Raising a lower bound a few operators at a time: 8 electrons in 6 orbitals of nitrosyl chloride with its O–N bond stretched to 1.50 Å

Nitrosyl chloride (ClNO, SMILES O=NCl), with its O–N bond stretched from 1.16 to 1.50 Å. Bond lengths in Å: N–Cl 1.79. We keep 8 electrons in 6 localized RHF/6-31G* orbitals, and freeze the other 24. Filled in the mean field: 1 = sp(N), 2 = σ(N–Cl), 3 = π(O–N), 4 = p(Cl). Empty: 5 = π*(O–N), 6 = σ*(N–Cl).

Let a_p and b_p remove an up and a down electron from orbital p, and E_pq = a_p†a_q + b_p†b_q. Then H = Σ h_pq E_pq + ½ Σ (pq|rs) (E_pq E_rs − δ_qr E_ps) is defined by these rounded integrals, with h_pq = h_qp and (pq|rs) = (qp|rs) = (rs|pq). Any others are set to zero. That can drop small repulsion integrals, apart from their mean field, which we add to h. With that and the rounding, this H is only a model of the active space. Energies are in millihartree.
h11 = −3882, h22 = −3845, h33 = −2942, h44 = −2824, h55 = −3215, h66 = −3188, h12 = −278, h16 = −96, h26 = −384, h34 = −153, h35 = 482, h45 = 157
(11|11) = 802, (11|22) = 476, (11|33) = 397, (11|44) = 268, (11|55) = 555, (11|66) = 495, (22|22) = 630, (22|33) = 334, (22|44) = 417, (22|55) = 432, (22|66) = 550, (33|33) = 557, (33|44) = 222, (33|55) = 498, (33|66) = 334, (44|44) = 510, (44|55) = 269, (44|66) = 396, (55|55) = 561, (55|66) = 435, (66|66) = 531
(12|12) = 33, (13|13) = 30, (15|15) = 79, (16|16) = 53, (23|23) = 8, (24|24) = 24, (25|25) = 17, (26|26) = 159, (34|34) = 8, (35|35) = 178, (45|45) = 27, (46|46) = 19, (56|56) = 19
(11|16) = −31, (11|26) = 174, (11|34) = 37, (11|35) = −166, (11|45) = −63, (22|12) = 49, (22|16) = 52, (22|26) = 51, (22|34) = 26, (22|35) = −106, (22|45) = −11, (33|16) = −14, (33|26) = 87, (33|34) = −10, (33|35) = 88, (33|45) = −57, (44|12) = 13, (44|16) = 34, (44|26) = −84, (44|35) = −42, (44|45) = 55, (55|12) = 15, (55|26) = 132, (55|34) = 15, (55|35) = −49, (55|45) = −62, (66|12) = 28, (66|16) = 30, (66|26) = 63, (66|34) = 21, (66|35) = −104, (66|45) = −9
(12|16) = 39, (12|26) = 17, (12|35) = −11, (13|14) = 9, (13|15) = −48, (13|25) = −9, (13|56) = −8, (14|15) = −15, (15|23) = −10, (15|24) = −12, (15|25) = 16, (15|56) = 13, (23|25) = −11, (23|56) = −11, (24|46) = −17, (24|56) = −11, (25|36) = −9, (25|56) = 16, (26|34) = 15, (26|35) = −52, (26|45) = −49, (34|35) = −34, (36|56) = −10

E₀ is the lowest energy of this finite-basis H for 8 electrons with total spin 0. ⟨H⟩ is linear in the moments γ_pq = ⟨E_pq⟩ and Γ(pq|rs) = ⟨E_pq E_rs⟩ − δ_qr γ_ps, the spin-free one- and two-electron reduced density matrices (RDMs). As H is real, we can take the state to be real, with γ_pq = γ_qp and Γ(pq|rs) = Γ(rs|pq) = Γ(qp|sr). Minimizing ⟨H⟩ over all values of the moments that meet a chosen set of necessary conditions is a semidefinite program, and gives a lower bound (the variational 2-RDM method, or bootstrap).

Our operators are the excitations E_pq, the triplet excitations M_pq = √6 b_p†a_q, the singlet pairs S_pq = b_q a_p + b_p a_q, the triplet pairs T_pq = √6 a_q a_p, the hole pairs S† and T†, and c_p = √2 a_p and c†. The square roots only clear fractions. Averaging a state over all directions of its spin leaves γ and Γ unchanged, so we always do so, for trial states too. Then γ and Γ determine the averages of our operators' products. Normal ordering gives
⟨E_pq†E_rs⟩ = δ_pr γ_qs + Γ(qp|rs)

The N-representability conditions that we impose are:
- Sum rules, two for the number of electrons and one for the total spin: Σ γ_pp = 8, Σ_r Γ(pq|rr) = 7γ_pq and Σ_r Γ(pr|rq) = −2γ_pq.
- Box bounds: 0 ≤ γ_pp ≤ 2, 0 ≤ Γ(pp|qq) ≤ 4, and any other γ is within ±1 and Γ within ±2.
- ⟨A†A⟩ ≥ 0 for each single operator A above.
- The square O†O has ⟨O†O⟩ ≥ 0 for every real combination O of the operators in a chosen basis, so that their moment matrix ⟨A†B⟩ is positive semidefinite. It has a block for each type of operator, and the constant 1 counts as type E. Complete blocks give the P (S, T), Q (S†, T†) and G (E, M) conditions.

This H is small enough to diagonalize, so we do that first. To make a trial state, we take the main kets of the exact lowest state, and optimize and round their amplitudes. This trial state, which we don't normalize, gives an upper bound. In its kets, pq creates the singlet pair a_p†b_q† + a_q†b_p†, and pp creates a_p†b_p†.
ψ = 200|11 22 33 44⟩ − 69|11 22 44 55⟩ − 25|11 33 44 66⟩ − 22|11 22 35 44⟩ − 11|22 33 44 55⟩ + 10|11 44 55 66⟩ + 8|11 26 33 45⟩ − 8|22 33 44 66⟩ − 6|11 22 34 55⟩ − 5|11 23 44 56⟩ − 5|12 33 44 66⟩ − 4|11 22 33 55⟩ − 3|11 22 33 66⟩ − 3|11 26 33 44⟩ + 3|11 26 34 55⟩ + 3|11 26 35 44⟩ + 3|11 26 44 55⟩ + 3|11 35 44 66⟩ + 3|22 44 55 66⟩ + 2|11 26 33 55⟩ − 2|11 33 45 66⟩ + 2|12 44 55 66⟩ + 2|16 22 33 44⟩ − 2|16 22 33 45⟩ + |22 35 44 66⟩
Its energy is U ≈ −16339.674, and its correlation energy, counted from its first ket, is 103. The orbitals hold 1.99, 1.96, 1.77, 1.99, 0.25 and 0.05 electrons, each rounded separately. By the gap we mean U minus the lower bound, and by a gain or loss a rise or fall of the lower bound. We also solve with complete blocks beforehand, and use that bound and E₀ to judge our progress and decide when to stop.

We start from 93 operators, and add 6 by a quick search that, after each solve, takes the candidate with the highest estimated gain per operator. That gives this basis:
Complete blocks: M, S, S†, T†
Block E: E26, E35, E53, E54, E55, E62
The bound is then −16369.44.

At each step we look for single operators or small groups that would rule out the current minimizer, and shortlist them, mainly by cheap estimates that use ψ. We try each candidate by solving again, and keep the one that raises the bound most per operator. Those that we show or work through are picked afterwards: the winner, and a sample that favours large gains and violations. Choices are made before rounding, and ties or very near ties are broken arbitrarily. Gains, losses and computed bounds follow from the rounded gaps, so a very small gain or loss shows as zero. Moments, matrix entries, weights and other diagnostics are each rounded from unrounded values, so they can disagree in the last digits, or show as zero when small. Numbers are computed in floating point unless they are called proved. Proved bounds are rounded outwards, and the windows between them come from the printed numbers, as do percentages. By the minimizer we mean the optimal moments, taken near their analytic centre if they aren't unique.

The dual solution is a certificate: it writes ⟨H⟩ as the bound plus nonnegative terms, such as weighted squares. A term's slack is its value in ψ, so the slacks add up to the gap and show where the bound, or ψ, falls short. In a tight certificate, an operator's square can therefore have a large weight only if the operator nearly annihilates ψ. A certificate's split into squares isn't unique, so squares that we quote in different places can come from different splits. If a square averages to −v at the minimizer, forcing it up to zero should raise the bound by about kv²/2, where k is its stiffness. A new operator often gains more than that, since it allows other squares too. One extra solve gives the stiffness of every square: 1/k = gᵀ(∇²Φ)⁻¹g, where g is the gradient of that average with respect to the independent moments, and Φ = −μ Σ log det is the interior-point solver's barrier, summed over the blocks and scalar inequalities, at the central path's point with μ = gap/200.

Step 1. The gap is 29.77. We try 18 candidates, and show 6.
Slack in each block or other part of the certificate, leaving out any that rounds to zero: E 7.9, M 6.8, S 0.4, S† 9.1, T† 5.6.
Terms with most slack, taking at most one from each block: the square of E26 + 0.2 E62 − 0.16 E54 + 0.16 E55 + … with weight 241 has 8; the square of M56 + 0.69 M36 − 0.45 M46 − 0.32 M14 + … with weight 23 has 3.6.
add | lowest eigenvector of the enlarged matrix | eigenvalue −v | eigenvector's square in ψ | k | kv²/2 | gain
E22 | 0.9 E26 + 0.2 E35 − 0.2 E54 + 0.06 E22 + … | −0.0064 | 0.037 | 4300 | 0.09 | 0.22
E34 | 0.9 E26 + 0.3 E34 − 0.2 E54 + 0.2 E62 + … | −0.024 | 0.045 | 1100 | 0.32 | 1.14
E45 | 0.8 E26 − 0.5 E45 + 0.2 E62 − 0.2 E54 + … | −0.10 | 0.045 | 890 | 4.5 | 8.46
E45, E61, E66 | 0.7 E26 − 0.5 E45 − 0.3 E66 + 0.3 E55 + … | −0.19 | 0.081 | 370 | 6.7 | 12.33
E45, E66 | 0.7 E26 − 0.5 E45 − 0.4 E66 + 0.3 E55 + … | −0.16 | 0.070 | 450 | 5.8 | 10.58
E61 | 0.9 E26 + 0.2 E62 − 0.2 E35 − 0.1 E61 + … | −0.019 | 0.039 | 8800 | 1.6 | 2.87
We keep E45, which moves an electron from π*(O–N) to p(Cl). Since E45 puts an electron into the nearly full p(Cl), it nearly annihilates ψ, and its square averages to only 0.015 there. The new certificate has E45 in the square of E26 − 0.2 E45 + 0.2 E62 − 0.18 E35 + …, with weight 249, and its cross terms with E45 supply −20 of the coefficient −98 of Γ(26|45) in ⟨H⟩.

Step 2. The gap is 21.31. We try 17 candidates, and show 8.
The minimizer has Γ(26|43) = −0.10 (0.00 in ψ; coefficient 30 in ⟨H⟩, counting every term with this moment) and γ44 = 1.86 (1.99 in ψ). For A = E26, B = E34, C = E54 and D = E62,
⟨A†A⟩ = γ66 + Γ(26|62) = 0.107
⟨A†B⟩ = Γ(26|43) = −0.104, ⟨B†B⟩ = γ44 + Γ(34|43) = 0.240
⟨A†C⟩ = Γ(26|45) = 0.231, ⟨B†C⟩ = Γ(34|45) = 0.15, ⟨C†C⟩ = γ44 + Γ(45|54) = 1.72
⟨A†D⟩ = Γ(26|26) = −0.285, ⟨B†D⟩ = Γ(26|34) = −0.01, ⟨C†D⟩ = Γ(26|54) = −0.01, ⟨D†D⟩ = γ22 + Γ(26|62) = 1.88
So O = A + 0.5B − 0.2C + 0.2D has ⟨O†O⟩ = −0.031, against 0.078 in ψ.
Adding E34 would give the enlarged matrix the lowest eigenvalue −0.041, whose eigenvector's square has stiffness 680, which suggests a gain of 0.57. It gains 1.66.
Other candidates:
add | eigenvector | −v | in ψ | k | kv²/2 | gain
E22 | 0.8 E26 − 0.4 E35 − 0.3 E45 − 0.07 E22 + … | −0.0078 | 0.014 | 4700 | 0.14 | 0.29
E33, E44 | 0.8 E26 − 0.3 E44 + 0.3 E33 + 0.3 E55 + … | −0.074 | 0.028 | 1100 | 3.0 | 5.87
E33, E44, E66 | 0.7 E26 − 0.4 E66 + 0.4 E55 − 0.3 E44 + … | −0.12 | 0.029 | 550 | 4.0 | 7.77
E43 | 0.9 E26 − 0.2 E35 + 0.2 E43 + 0.2 E62 + … | −0.0046 | 0.015 | 5300 | 0.06 | 0.28
E44 | 0.7 E26 − 0.6 E35 − 0.3 E45 − 0.1 E44 + … | −0.032 | 0.027 | 1900 | 1.0 | 1.36
E61 | 0.9 E26 − 0.2 E45 − 0.2 E35 − 0.1 E61 + … | −0.017 | 0.022 | 6500 | 0.94 | 2.10
E66 | 0.8 E26 − 0.3 E66 + 0.2 E55 − 0.2 E45 + … | −0.022 | 0.032 | 2700 | 0.65 | 2.12
We keep E33 and E44.

Step 3. The gap is 15.44. We try 15 candidates, and show 8.
The minimizer has Γ(11|26) = −0.18 (−0.08 in ψ; coefficient 348 in ⟨H⟩). For A = E26, B = E11, C = E44 and D = E62,
⟨A†A⟩ = γ66 + Γ(26|62) = 0.086
⟨A†B⟩ = Γ(11|26) = −0.1815, ⟨B†B⟩ = γ11 + Γ(11|11) = 3.897
⟨A†C⟩ = Γ(26|44) = −0.1288, ⟨B†C⟩ = Γ(11|44) = 3.845, ⟨C†C⟩ = γ44 + Γ(44|44) = 3.852
⟨A†D⟩ = Γ(26|26) = −0.272, ⟨B†D⟩ = Γ(11|26) = −0.182, ⟨C†D⟩ = Γ(26|44) = −0.129, ⟨D†D⟩ = γ22 + Γ(26|62) = 1.92
So O = A + 0.8B − 0.78C + 0.17D has ⟨O†O⟩ = −0.017, against 0.034 in ψ.
Adding E11 would give eigenvalue −0.032 and stiffness 3000, so we expect 1.5. It gains 5.26.
Other candidates:
add | eigenvector | −v | in ψ | k | kv²/2 | gain
1 | 0.5 E26 − 0.4 E35 − 0.2 E44 + 0.7 + … | −0.0071 | 0.0033 | 34000 | 0.86 | 2.00
E16, E61 | 0.7 E16 − 0.5 E26 + 0.3 E45 − 0.2 E55 + … | −0.043 | 0.020 | 650 | 0.60 | 1.93
E21 | 0.7 E26 − 0.4 E21 − 0.4 E35 − 0.3 E45 + … | −0.013 | 0.012 | 5400 | 0.46 | 1.47
E22 | 0.6 E26 − 0.5 E35 + 0.3 E22 − 0.3 E44 + … | −0.016 | 0.012 | 5400 | 0.69 | 1.88
E34 | 0.9 E26 + 0.3 E34 − 0.2 E45 + 0.2 E62 + … | −0.014 | 0.017 | 3100 | 0.30 | 1.02
E43 | 0.8 E26 + 0.5 E43 − 0.2 E45 − 0.2 E35 + … | −0.016 | 0.0085 | 4900 | 0.63 | 1.39
E66 | 0.7 E26 − 0.4 E66 + 0.4 E55 + 0.3 E33 + … | −0.020 | 0.016 | 1900 | 0.38 | 1.90
We keep E11, which counts the electrons in sp(N). To see why E44 and E11 go together, note that E44|11 22 33 44⟩ = E11|11 22 33 44⟩. So this ket of ψ is annihilated by E44 − E11. Its square averages to 0.029 in ψ, against 4.0 for E44 alone. The new certificate has E11 in the square of E26 − 0.41 E44 + 0.32 E11 + 0.17 E62 + …, with weight 281, and its cross terms with E11 supply 209 of the coefficient 348 of Γ(11|26) in ⟨H⟩.

Step 4. The gap is 10.18. We try 15 candidates, and show 8.
(a) The minimizer has Γ(16|35) = −0.08 (0.00 in ψ; coefficient 0 in ⟨H⟩) and Γ(16|61) = −0.063 (−0.044 in ψ; coefficient 53 in ⟨H⟩). For A = E16, B = E35 and C = E53,
⟨A†A⟩ = γ66 + Γ(16|61) = 0.0124
⟨A†B⟩ = Γ(16|53) = −0.0042, ⟨B†B⟩ = γ55 + Γ(35|53) = 0.264
⟨A†C⟩ = Γ(16|35) = −0.078, ⟨B†C⟩ = Γ(35|35) = −0.585, ⟨C†C⟩ = γ33 + Γ(35|53) = 1.74
So O = A + 0.4B + 0.2C has ⟨O†O⟩ = −0.0039, against 0.020 in ψ.
Adding E16 would give eigenvalue −0.028 and stiffness 430, so we expect 0.17. It gains 0.39.
(b) The minimizer has γ55 = 0.278 (0.248 in ψ) and Γ(33|44) = 3.46 (3.52 in ψ). For A = E33, B = E55, C = E44 and D = 1,
⟨A†A⟩ = γ33 + Γ(33|33) = 3.4769
⟨A†B⟩ = Γ(33|55) = 0.0908, ⟨B†B⟩ = γ55 + Γ(55|55) = 0.4999
⟨A†C⟩ = Γ(33|44) = 3.4605, ⟨B†C⟩ = Γ(44|55) = 0.5162, ⟨C†C⟩ = γ44 + Γ(44|44) = 3.916
⟨A†D⟩ = γ33 = 1.75679, ⟨B†D⟩ = γ55 = 0.27817, ⟨C†D⟩ = γ44 = 1.9697, ⟨D†D⟩ = 1
So O = A + B + 0.73C − 3.5D has ⟨O†O⟩ = −0.0087, against 0.012 in ψ.
Adding the constant would give eigenvalue −0.0030 and stiffness 66000, so we expect 0.30. It gains 1.39.
Gains from other candidates: E16, E43 and E61 → 2.08; E21 → 0.05; E22 → 0.38; E34 → 0.45; E43 → 0.70; E61 → 0.92.
We keep the constant.

Step 5. The gap is 8.79. We try 12 candidates, and show 7.
Terms with most slack: the square of E26 + 0.4 E11 − 0.29 E45 − 0.61 + … with weight 282 has 1.9; the square of T24† + 0.5 T25† + 0.42 T15† − 0.39 T14† + … with weight 23 has 0.8.
The off-diagonal moments that lower the minimizer's energy most, relative to ψ, are Γ(11|26) = −0.104 (−0.083 in ψ; coefficient 348 in ⟨H⟩), γ12 = 0.018 (0.010 in ψ; coefficient −556 in ⟨H⟩), Γ(22|35) = −0.226 (−0.246 in ψ; coefficient −212 in ⟨H⟩) and Γ(26|55) = −0.044 (−0.029 in ψ; coefficient 264 in ⟨H⟩).
The minimizer has Γ(23|56) = 0.10 (0.05 in ψ; coefficient −22 in ⟨H⟩) and Γ(56|65) = −0.033 (−0.007 in ψ; coefficient 19 in ⟨H⟩). For A = E56 and B = E32,
⟨A†A⟩ = γ66 + Γ(56|65) = 0.0368
⟨A†B⟩ = Γ(23|56) = 0.0987, ⟨B†B⟩ = γ22 + Γ(23|32) = 0.230
So O = A − 0.4B has ⟨O†O⟩ = −0.0054, against 0.043 in ψ.
Adding E32 and E56 would give eigenvalue −0.0047 and stiffness 1100, so we expect 0.01. They gain 0.01.
Other candidates:
add | eigenvector | −v | in ψ | k | kv²/2 | gain
E12 | 0.7 E35 + 0.5 E12 + 0.3 E53 − 0.2 E26 + … | −0.0067 | 0.0061 | 7400 | 0.17 | 0.46
E16 | 0.7 E16 + 0.6 E35 + 0.3 E53 + 0.1 E44 + … | −0.040 | 0.0077 | 260 | 0.21 | 0.38
E21 | 0.9 E35 + 0.3 E53 + 0.3 E21 + 0.2 E45 + … | −0.0029 | 0.0071 | 12000 | 0.05 | 0.30
E32, E36, E56 | 0.8 E56 − 0.5 E36 − 0.3 E32 | −0.014 | 0.028 | 1700 | 0.17 | 0.12
E43 | 0.8 E26 + 0.5 E43 − 0.2 E45 − 0.2 E44 + … | −0.014 | 0.0057 | 4000 | 0.39 | 0.59
E61 | 0.6 E35 − 0.6 E26 + 0.3 E45 + 0.07 E61 + … | −0.0080 | 0.0085 | 6300 | 0.20 | 0.94
We keep E61, which moves an electron from sp(N) to σ*(N–Cl).

Step 6. The gap is 7.85. We try 13 candidates, and show 7.
Slack by part: E 2.0, M 1.8, S 0.1, S† 2.4, T† 1.6.
The minimizer has Γ(23|56) = 0.100 (0.05 in ψ; coefficient −22 in ⟨H⟩), Γ(56|65) = −0.029 (−0.007 in ψ; coefficient 19 in ⟨H⟩), Γ(36|65) = 0.017 (0.001 in ψ; coefficient −20 in ⟨H⟩), γ22 = 1.94, γ26 = −0.050, γ66 = 0.066, Γ(23|32) = −1.71, Γ(23|36) = 0.050 and Γ(36|63) = −0.049. For O = E56 − 0.6 E36 − 0.4 E32,
⟨O†O⟩ = [γ66 + Γ(56|65)] + 0.36[γ66 + Γ(36|63)] + 0.16[γ22 + Γ(23|32)] − 1.2Γ(36|65) − 0.8Γ(23|56) + 0.48[γ26 + Γ(23|36)] = 0.037 + 0.006 + 0.037 − 0.020 − 0.080 + 0.000 = −0.020, against 0.041 in ψ.
Adding E32, E36 and E56 would give eigenvalue −0.013 and stiffness 2100, so we expect 0.18. They gain 0.12, though none of them helps alone.
Other candidates:
add | eigenvector | −v | in ψ | k | kv²/2 | gain
E12 | 0.8 E35 + 0.5 E12 + 0.3 E53 − 0.2 E26 + … | −0.0046 | 0.0057 | 8000 | 0.08 | 0.28
E16 | 0.8 E16 + 0.5 E35 + 0.2 E53 + 0.2 E44 + … | −0.011 | 0.0059 | 370 | 0.02 | 0.32
E16, E34, E43 | 0.6 E26 − 0.5 E16 + 0.4 E43 − 0.3 E35 + … | −0.021 | 0.011 | 1300 | 0.29 | 1.26
E22 | 0.7 E35 − 0.4 E26 + 0.3 E44 − 0.2 E22 + … | −0.0051 | 0.0076 | 8100 | 0.11 | 0.35
E34 | 0.9 E26 + 0.2 E34 + 0.2 E11 − 0.1 E44 + … | −0.0067 | 0.0079 | 6500 | 0.15 | 0.52
E43 | 0.8 E26 + 0.5 E43 − 0.2 E44 − 0.2 E45 + … | −0.012 | 0.0047 | 4800 | 0.35 | 0.60
We keep E43, which moves an electron from π(O–N) to p(Cl). Since E43 puts an electron into the nearly full p(Cl), it nearly annihilates ψ, and its square averages to only 0.012 there. The new certificate has E43 in the square of E26 − 0.39 E44 − 0.34 E35 + 0.29 E11 + 0.1 E43 + …, with weight 242, and its cross terms with E43 supply 15 of the coefficient 74 of Γ(11|34) in ⟨H⟩.

Step 7. The gap is 7.25. We try 10 candidates, and show 6.
add | eigenvector | −v | in ψ | k | kv²/2 | gain
E16 | 0.8 E16 + 0.5 E35 − 0.2 E43 + 0.2 E44 + … | −0.012 | 0.0064 | 460 | 0.03 | 0.39
E21 | 0.7 E35 + 0.5 E26 + 0.2 E21 − 0.3 + … | −0.00081 | 0.0039 | 17000 | 0.01 | 0.15
E22 | 0.7 E35 + 0.5 E26 + 0.2 E53 + 0.2 E22 + … | −0.0014 | 0.0045 | 9000 | 0.01 | 0.09
E32, E52, E56 | 0.9 E56 − 0.4 E32 + 0.06 E52 | −0.0069 | 0.036 | 1000 | 0.02 | 0.02
E32, E56 | 0.9 E56 − 0.4 E32 | −0.0013 | 0.038 | 1000 | <0.01 | 0.00
E34 | 0.9 E26 + 0.2 E11 − 0.2 E44 + 0.1 E34 + … | −0.0029 | 0.0047 | 15000 | 0.06 | 0.24
We keep E16, which moves an electron from σ*(N–Cl) to sp(N). The new certificate has E16 in the square of E16 − 0.49 E33 − 0.27 E11 + 1.77 + …, with weight 61, and its cross terms with E16 supply −33 of the coefficient −62 of Γ(11|16) in ⟨H⟩.

Step 8. The gap is 6.86. We try 10 candidates, and show 7.
add | eigenvector | −v | in ψ | k | kv²/2 | gain
E12 | 0.7 E16 + 0.7 E26 − 0.2 E12 − 0.2 E45 + … | −0.00036 | 0.0033 | 110000 | 0.01 | 0.04
E22 | 0.7 E35 + 0.5 E26 + 0.3 E16 + 0.2 E22 + … | −0.0014 | 0.0049 | 13000 | 0.01 | 0.11
E25, E32, E56 | 0.9 E56 − 0.4 E32 + 0.3 E25 | −0.0010 | 0.035 | 1200 | <0.01 | 0.00
E32, E42, E56 | 0.8 E56 − 0.5 E42 − 0.3 E32 | −0.0050 | 0.018 | 3400 | 0.04 | 0.06
E32, E52, E56 | 0.9 E56 − 0.4 E32 + 0.06 E52 | −0.0042 | 0.035 | 1100 | 0.01 | 0.01
E34 | 0.8 E26 − 0.4 E16 − 0.2 E44 + 0.1 E34 + … | −0.0038 | 0.0063 | 7300 | 0.05 | 0.27
E66 | 0.7 E35 + 0.5 E26 + 0.2 E33 − 0.2 E66 + … | −0.0018 | 0.0054 | 12000 | 0.02 | 0.11
We keep E34, which moves an electron from p(Cl) to π(O–N).

Step 9. The gap is 6.59. We try 10 candidates, and show 4.
Terms with most slack: the square of E26 + 0.38 E11 − 0.31 E45 − 0.68 + … with weight 281 has 1.2; the square of S23† + 0.37 S13† + 0.13 S46† − 0.13 S36† + … with weight 68 has 0.8.
Off the diagonal, the energy is lowered most by Γ(11|26) = −0.098 (−0.083 in ψ; coefficient 348 in ⟨H⟩), Γ(26|55) = −0.039 (−0.029 in ψ; coefficient 264 in ⟨H⟩) and Γ(26|35) = 0.117 (0.091 in ψ; coefficient −104 in ⟨H⟩).
Gains from some candidates: E21 → 0.09; E32, E42 and E56 → 0.07; E32, E52 and E56 → 0.03; E66 → 0.04.
A larger group can help where its members can't. So when progress is slow, we may also add many of a block's operators at once, and repeatedly drop those that the certificate needs least. Of the groups along the way that are small enough for one step (never over 14) and keep over 15% of the gain that the pruning starts with, we take the one that gains most per operator. Blocks that are hardly violated or lack fewer than four operators are left out. A dash means that the operators added gain too little to be worth pruning, or that pruning left no such group.
block | lowest eigenvalue if complete | missing operators | gain from all | group left by pruning | its gain | per operator
E | −0.018 | 22 | 1.00 | E12, E15, E21, E22, E25, E32, E36, E42, E52, E56, E66 | 0.69 | 0.063
We keep E21, which moves an electron from sp(N) to σ(N–Cl).

With 10 operators added, the bound is −16346.17 and the gap is 6.50. We stop here, because little is left to gain in this way.

To judge what completing one block would gain, we can add up kv²/2 over the negative eigenvectors that it would have at the last minimizer:
block | lowest eigenvalue | Σ kv²/2 | gain
E | −0.018 | 0.37 | 0.91
T | 0.016 | 0 | 0.00
Completing every block, which gives all of P, Q and G, would leave a gap of 5.59. Adding the T1 and T2 conditions as well, ⟨O†O + OO†⟩ ≥ 0 for every cubic O, would leave 0.967.

Call an orbital full if it holds over 1.5 electrons in ψ, empty if under 0.5, and otherwise half-full. This is what the bound loses when a whole class of operators is taken out of the basis, leaving aside the constant and any linear operators:
block | takes electrons from | puts them into | operators | loss
E | full | full | 6 | 12.08
E | empty | full | 4 | 99.7
E | full | empty | 4 | 94.7
E | empty | empty | 1 | 3.09
M | full | full | 16 | 1.91
M | empty | full | 8 | 2.03
M | full | empty | 8 | 1.67
M | empty | empty | 4 | 0.37
S | full, full | – | 10 | 0.61
S | empty, full | – | 8 | 0.23
S | empty, empty | – | 3 | 0.78
S† | – | full, full | 10 | 42.4
S† | – | empty, full | 8 | 16.46
S† | – | empty, empty | 3 | 22.46
T† | – | full, full | 6 | 1.82
T† | – | empty, full | 8 | 3.24
T† | – | empty, empty | 1 | 1.00

A cheaper search takes the candidate with the highest score per operator at each step, without trying the others. Let −v be the lowest eigenvalue that the candidate's block would have at the minimizer, and s the average in ψ of that eigenvector's square. To offset the factors √6, we divide the violations in blocks M, T and T† by 3 before comparing them. From the same start, each score picks up to 10 operators, and stops sooner if it finds no candidate that fits. These are its picks, and the gap after each:
By the violation v: E45 → 21.31; E34 → 19.65; E11 and E44 → 10.55; E16 → 10.30; E33 → 9.29; E22 and E66 → 7.65; E61 → 6.76; E43 → 6.55.
By the relative violation v/(v + s): E45 → 21.31; E44 → 19.95; E11 → 11.07; E16 → 10.88; E33 → 9.79; E43 → 9.11; E61 → 8.10; the constant → 6.86; E34 → 6.59; E66 → 6.55.
By their product v²/(v + s): E45 → 21.31; E33, E44 and E66 → 13.54; E22 → 11.95; E11 → 8.37; E16 → 8.01; E43 and E61 → 6.75; E34 → 6.55.
By the estimate kv²/2, capped at gap × v/(v + s): E45 → 21.31; E33 and E44 → 15.44; E11 → 10.18; E43 → 9.48; E61 → 8.39; E22 and E66 → 7.16; E21 → 6.96; E34 → 6.77.
The search above left 6.50 after 10 operators.

The sum-of-squares certificate for the conditions that we chose, rounded to rational numbers and verified in exact arithmetic, proves E₀ ≥ −16346.18. These are some of its main squares:
weight | operator | slack
296 | E26 + 0.39 E11 − 0.31 E45 − 0.82 + … | 1.2
110 | M33 + 0.94 M22 + 0.81 M66 + 0.78 M44 + … | 0.3
103 | S35† + 0.78 S33† − 0.35 S34† + 0.18 S55† + … | 0.2
72 | E33 + 0.83 E55 + 0.66 E35 − 4.02 + … | 0.4
34 | S33† + 0.34 S55† + 0.31 S16† + 0.15 S34† + … | 0.1
29 | M55 + 0.85 M44 + 0.78 M66 − 0.47 M12 + … | 0.5
Note that S35†|11 22 35 44⟩ = −S33†|11 22 44 55⟩. These kets have amplitudes −22 and −69 in ψ, so they cancel in S35† + 0.32 S33†. Its square averages to 0.0036 in ψ, against 0.047 for S35† alone.

With the trial state, we have proved −16346.18 ≤ E₀ ≤ −16339.67, a window of 6.51, or 6.3% of ψ's correlation energy. Our earlier diagonalization gave E₀ ≈ −16340.44, so the lower bound is off by 5.74 and the upper by 0.77.